Ground-state bootstrap of a Hénon–Heiles potential with quartic confinement

On the whole of ℝ², with ħ = 1, H = ½(p_x² + p_y²) + V and
  V = 0.5(x² + y²) + 0.5(x²y − y³/3) + 0.05(x⁴ + y⁴).
Bound the ground energy E₀ on both sides.

Bounds, including derived ones, are rounded outwards (lower ones down, upper ones up). Widths and growth factors come from the printed numbers.

Expanded, V = 0.05x⁴ + 0.05y⁴ + 0.5x²y − (1/6)y³ + 0.5x² + 0.5y². The ground state is invariant under x → −x. The partial derivatives of V are
  V_x = 0.2x³ + xy + x
  V_y = 0.2y³ + 0.5x² − 0.5y² + y
Stationarity, ⟨[H, O]⟩ = 0, gives
  O = xp_x: ⟨p_x²⟩ = 0.2⟨x⁴⟩ + ⟨x²y⟩ + ⟨x²⟩
  O = yp_y: ⟨p_y²⟩ = 0.2⟨y⁴⟩ + 0.5⟨x²y⟩ − 0.5⟨y³⟩ + ⟨y²⟩
  O = p_y: 0.2⟨y³⟩ + 0.5⟨x²⟩ − 0.5⟨y²⟩ + ⟨y⟩ = 0
So E₀ = ⟨ε⟩, with ε = 0.15x⁴ + 0.15y⁴ + 1.25x²y − (5/12)y³ + x² + y².

Every state has ⟨O†O⟩ ≥ 0, and the ground state also has ⟨O†[H, O]⟩ ≥ 0, as O cannot lower its energy. For O = ∂_x + W, with a polynomial W, these are ⟨P⟩ ≥ 0 and ⟨N⟩ ≥ 0, where
  P = xV_x + W² − W_x, N = ½V_xx − 2WV_x + 0.5|∇W|², and likewise in the other variables.

From below:
  O = ∂_x + 1.04x + 0.185xy: P₁ = 0.2x⁴ + 0.034225x²y² + 1.3848x²y + 2.0816x² − 0.185y − 1.04
  O = ∂_y − 0.065 + 1.04y + 0.296x² − 0.16y²: P₂ = 0.087616x⁴ − 0.09472x²y² + 0.2256y⁴ + 1.11568x²y − 0.8328y³ − 0.03848x² + 2.1024y² + 0.1848y − 1.035775
  ε − 0.5P₁ − 0.5P₂ = 0.006192x⁴ + 0.0302475x²y² + 0.0372y⁴ − 0.00024x²y − (1/3750)y³ − 0.02156x² − 0.0512y² + 0.0001y + 1.0378875
This equals 1.018 + vᵀGv, where the positive pivots of G's Gaussian elimination show that it is a sum of squares:
  v = (y², x², y, 1), G = [0.0372, 0.01512375, −1/7500, −0.0264; 0.01512375, 0.006192, −0.00012, −0.01078; −1/7500, −0.00012, 0.0016, 0.00005; −0.0264, −0.01078, 0.00005, 0.0198875], pivots ≈ 0.037, 4.3×10⁻⁵, 0.0015, 0.0011
Hence E₀ ≥ 1.018.

From above:
  O = ∂_x + 1.3x: N₃ = −0.52x⁴ − 2.6x²y − 2.3x² + 0.5y + 1.345
  O = ∂_y + 1.3y: N₄ = −0.52y⁴ − 1.3x²y + 1.3y³ − 2.3y² − 0.5y + 1.345
  −ε − 0.5N₃ − 0.5N₄ − 0.1V_y = 0.11x⁴ + 0.11y⁴ + 0.7x²y − (19/75)y³ + 0.1x² + 0.2y² − 0.1y − 1.345
This equals −1.53 + Σ vᵀGv:
  v = (y², x², y, 1), G = [0.11, −0.0805, −19/150, −0.0345; −0.0805, 0.11, 0.164, −0.058; −19/150, 0.164, 0.269, −0.05; −0.0345, −0.058, −0.05, 0.185], pivots ≈ 0.11, 0.051, 0.024, 0.0089
  v = (xy, x), G = [0.161, 0.186; 0.186, 0.216], pivots ≈ 0.16, 0.0011
Hence E₀ ≤ 1.53.

Give weight 1 to x and y and weight 2 to each momentum. Both conditions, for all O up to a total weight, and stationarity, for products of two such O, form a semidefinite program in the moments. Its least and greatest ⟨H⟩ bound E₀, and its duals are checked exactly. The width between the bounds is relative to the zero-point energy, E₀ − min V ≈ 1.05.

constraints | free moments | lower | upper | width | seconds
⟨V⟩ with position moments only | 8 | −0.0001 | none | — | 0.01
weight 2, without ⟨O†[H, O]⟩ ≥ 0 | 7 | 1.019 | none | — | 0.01
weight 2 (8 operators) | 10 | 1.019 | 1.240 | 0.21 | 0.02
weight 3 (16 operators) | 20 | 1.04706 | 1.0505 | 0.0033 | 0.04
weight 4 (30 operators) | 30 | 1.0478352 | 1.047863 | 2.6×10⁻⁵ | 0.1
weight 5 (50 operators) | 48 | 1.04783738 | 1.04783739 | 9.5×10⁻⁹ | 0.6

Trial states give E₀ ≤ 1.062 (Hartree product) and E₀ ≤ 1.04783739 (44 oscillator states a variable). The bootstrap's upper bound passes the first at weight 3.

With constraints left out at weight 3, each bound's distance from the opposite end of the best interval, [1.04783738, 1.04783739], grows by the factor in brackets:

restriction | lower | upper
momenta appear in no product | 1.0451 (×3.5) | 1.207 (×60)
no O above weight 2 mixes variables | 1.0466 (×1.6) | 1.089 (×15)
⟨O†[H, O]⟩ ≥ 0 only to weight 2, stationarity kept | 1.019 (×37) | 1.240 (×72)
no O of weight 3 acts on x | 1.036 (×15) | 1.144 (×36)
no O of weight 3 acts on y | 1.028 (×26) | 1.150 (×38)

The same constraints bound other means. The further columns are uncertified.

mean of | certified at weight 3 | a loose optimum at weight 2, without ⟨O†[H, O]⟩ ≥ 0 | Hartree product state
y | [−0.0119, −0.0093] | 0 within 10⁻⁴ | −0.0040
x² | [0.4750, 0.4801] | 0.4873 | 0.45
y² | [0.4686, 0.4750] | 0.49 | 0.46
x²y² | [0.228, 0.246] | 0.20 | 0.20
x⁴ | [0.668, 0.707] | 0.3391 | 0.58
p_x² | [0.5440, 0.5462] | 0.52 | 0.56

The loose optimum has ⟨x⁴⟩/⟨x²⟩² = 1.43, while the true ratio is in [2.89, 3.14]. The covariance of x² and y² is in [−0.001, 0.024], which leaves its sign open. The variance of x is at least 0.475, so the dipole sum rule makes its polarizability at least 4 × 0.475² ≥ 0.902.